Ising wheel of six spins with a mode that reaches two spins

With Pauli matrices X, Y, Z, and no cut-off on the quanta, whose energy is the unit,
H = h + a†a + gV(a + a†), g = 0.5,
h = X₁ + X₂ + X₃ + X₄ + X₅ + X₆ + Z₁Z₂ + Z₁Z₃ + Z₁Z₄ + Z₁Z₅ + Z₁Z₆ + Z₂Z₃ + Z₂Z₆ + Z₃Z₄ + Z₄Z₅ + Z₅Z₆,
V = Z₁ + Z₆.
Enclose the lowest energy E.

Bounds are rounded outwards (lower ones down, upper ones up). Gaps come from the printed numbers.

h has the lowest level −7.538. With |A|² = A†A, dropping |a + gV|² leaves h − 0.25V² ≥ −8.041, where
V² = 2 + 2Z₁Z₆.
The bound ignores the commutators
C = [h, V] = −2i(Y₁ + Y₆),
D = [V, C] = −4(X₁ + X₆),
C†C = 8 + 8Y₁Y₆.

Eigenstates have ⟨[H, Va]⟩ = ⟨(C − V)a − gV²⟩ = 0. Adding cg times this and its adjoint turns the square into |a + g(1 − c)V − gcC|², and leaves h − g²[(1 + c²)V² − c(1 − c)D + c²C†C]. Its lowest level, a lower bound on E for any c, is at least −7.920 at c = 0.1, −7.893 at 0.15, −7.888 at 0.2, −7.906 at 0.25 and −7.946 at 0.3 (near the best of eleven values tried, 10 ms in all). For c = 0.2 the operator is
h − 0.26V² + 0.04D − 0.01C†C = −0.6 + 0.84(X₁ + X₆) + X₂ + X₃ + X₄ + X₅ + Z₁Z₂ + Z₁Z₃ + Z₁Z₄ + Z₁Z₅ + Z₂Z₃ + Z₂Z₆ + Z₃Z₄ + Z₄Z₅ + Z₅Z₆ − 0.08Y₁Y₆ + 0.48Z₁Z₆.

The adiabatic bound works with the coordinate q = (a + a†)/2 instead. The zero-point energy of an oscillator of frequency κ gives a†a ≥ (1 − κ²)q² − (1 − κ)/2, and what is left can be minimized at each q. The lowest level of h + qV is concave in q, so it lies above its chords, and its slope is at most 2 in size. At q = 0, ±0.2, …, ±1.2 it is at least −7.538, −7.583, −7.714, −7.914, −8.168, −8.458, −8.775. With κ = 0.4 the worst piece is −7.008 − 1.45q + 0.84q² − 0.3, at q ≈ 0.863, so E ≥ −7.934. A finer and wider grid gives −7.931 at κ = 0.4, and a coherent state at q = 0.5 gives E ≤ −7.555.

Ritz gives −7.700 with 1 quantum, −7.747 with 2, −7.76530 with 4 and −7.7660720 with 8. From below, E ≥ x if every 64×64 pivot Fₙ = h + n − x − (n + 1)g²VFₙ₊₁⁻¹V is positive, where a completed square shows Fₙ ≥ n/2 for large n. With that and Ritz at 17 quanta, E is in [−7.7660723, −7.7660722] (70 ms). Relative to the shift from h's level (≈ 0.228) the gaps are 121% (square), 53% (commutator) and 72% (adiabatic).

uncertified means | h | V² | D | C†C
lowest level at c = 0 | −7.45 | 2.35 | 6.66 | 8.46
at c = 0.2 | −7.43 | 2.41 | 6.44 | 8.55
Ritz state, with ⟨a†a⟩ ≈ 0.22 | −7.33 | 2.30 | 6.10 | 9.31

As g varies, with the lower bounds on the left:
g | square | commutator (c) | adiabatic (κ) | E | coherent state
0.125 | −7.565 | −7.555 (0.2) | −7.558 (0.96) | [−7.548, −7.547] | −7.537
0.25 | −7.648 | −7.609 (0.2) | −7.614 (0.85) | [−7.581, −7.580] | −7.537
0.375 | −7.801 | −7.711 (0.2) | −7.725 (0.65) | [−7.646, −7.645] | −7.537
0.5 | −8.041 | −7.888 (0.2) | −7.931 (0.4) | [−7.767, −7.766] | −7.555
0.75 | −8.889 | −8.641 (0.15) | −8.874 (0.15) | [−8.463, −8.462] | −8.404
1 | −10.342 | −10.121 (0.1) | −10.491 (0.05) | [−10.019, −10.018] | −10.003